A particle in a convex octagon

The vertices are A(0, 0), B(1, 0), C(4, 1), D(5, 2), E(5, 3), F(3, 4), G(2, 4) and H(0, 3). Bound the lowest eigenvalue λ of the continuum −∇² with hard walls.

Bounds are rounded outwards (lower ones down, upper ones up), and mean energies are rounded up. Gaps and errors come from the printed bounds.

Each side has a linear function d that vanishes on it, and a point's distance from it is d/|∇d|.

side | function | length | value at (2, 2) | length/distance
AB | d₁ = y | 1 | 2 | 1/2
BC | d₂ = 3y + 1 − x | √10 | 5 | 2
CD | d₃ = y + 3 − x | √2 | 3 | 2/3
DE | d₄ = 5 − x | 1 | 3 | 1/3
EF | d₅ = 11 − x − 2y | √5 | 5 | 1
FG | d₆ = 4 − y | 1 | 2 | 1/2
GH | d₇ = x + 6 − 2y | √5 | 4 | 5/4
HA | d₈ = x | 3 | 2 | 3/2

The area is S = 15, the perimeter P = 15.049, and the last column adds up to Q = 7.7500. As d₂ + d₆ + d₇ = 11, the inradius is R ≤ 11/(√10 + 1 + √5) ≤ 1.720. With j = 2.4048255… the first zero of J₀, the classical inequalities for convex regions give:

name | inequality | bound
Hersch | λ ≥ (π/2R)² | 0.8340
Makai | λ ≥ (πP/4S)² | 0.6208
Faber–Krahn | λ ≥ πj²/S | 1.211
Pólya–Szegő | λ ≤ j²Q/2S | 1.494
Pólya | λ ≤ (πP/2S)² | 2.484

Next, |∇ψ|² = (1/10)(∂xψ − 3∂yψ)² + (1/10)(3∂xψ + ∂yψ)². The longest chords in these directions are (11/10)×(1, −3) (between G and (31/10, 7/10)) and (5/3)×(3, 1) (between E and (0, 4/3)). On a chord t×v, the squared derivative along v costs at least π²/t², so λ ≥ π²(10/121 + 9/250) ≥ 1.170.

Barta's bound is the infimum of −∇²φ/φ for a positive φ. With φ = d₁^0.4 d₂^0.6 d₃^0.4 d₄^0.6 d₅^0.5 d₆^0.4 d₇^0.5 d₈^0.8 that ratio is

0.24/d₁² + 2.4/d₂² + 0.48/d₃² + 0.24/d₄² + 1.25/d₅² + 0.24/d₆² + 1.25/d₇² + 0.16/d₈² − 1.44/(d₁d₂) − 0.32/(d₁d₃) + 0.8/(d₁d₅) + 0.32/(d₁d₆) + 0.8/(d₁d₇) − 1.92/(d₂d₃) − 0.72/(d₂d₄) + 3/(d₂d₅) + 1.44/(d₂d₆) + 4.2/(d₂d₇) + 0.96/(d₂d₈) − 0.48/(d₃d₄) + 0.4/(d₃d₅) + 0.32/(d₃d₆) + 1.2/(d₃d₇) + 0.64/(d₃d₈) − 0.6/(d₄d₅) + 0.6/(d₄d₇) + 0.96/(d₄d₈) − 0.8/(d₅d₆) − 1.5/(d₅d₇) + 0.8/(d₅d₈) − 0.8/(d₆d₇) − 0.8/(d₇d₈).

Exact Bernstein coefficients on 13 triangles show it to be at least 1.02. At (2.4, 2.2), where d = (2.2, 5.2, 2.8, 2.6, 4.2, 1.8, 4, 2.4), it is 1.032. This bound is below Faber–Krahn's.

Crouzeix–Raviart elements prove λ₂ ≥ 2.74, so Temple's bound is mean − variance/(2.74 − mean). The trial states are d₁d₂d₃d₄d₅d₆d₇d₈ times a polynomial. The mean energy and variance below belong to the polynomial that is best for Temple, and Rayleigh's upper bound has its own.

degree | terms | mean | variance | Temple | Rayleigh | gap/Rayleigh | time
0 | 1 | 1.703 | 2.06 | no bound | 1.703 | – | 6 ms
1 | 3 | 1.578 | 1.78 | 0.046 | 1.562 | 97% | 7 ms
2 | 6 | 1.539 | 1.429 | 0.349 | 1.444 | 76% | 9 ms
4 | 15 | 1.551 | 1.033 | 0.682 | 1.392 | 51% | 10 ms
6 | 28 | 1.552 | 0.802 | 0.876 | 1.377 | 36% | 20 ms
8 | 45 | 1.547 | 0.6915 | 0.967 | 1.3715 | 29% | 40 ms

Lehmann–Goerisch with 1091 quintic finite-element functions gives 1.367521 ≤ λ ≤ 1.367523. Measured from the latter, Temple's error at degree 8 is about 100 times Rayleigh's. At B, with 161.6°, ψ grows as r^1.11, but these polynomials as r².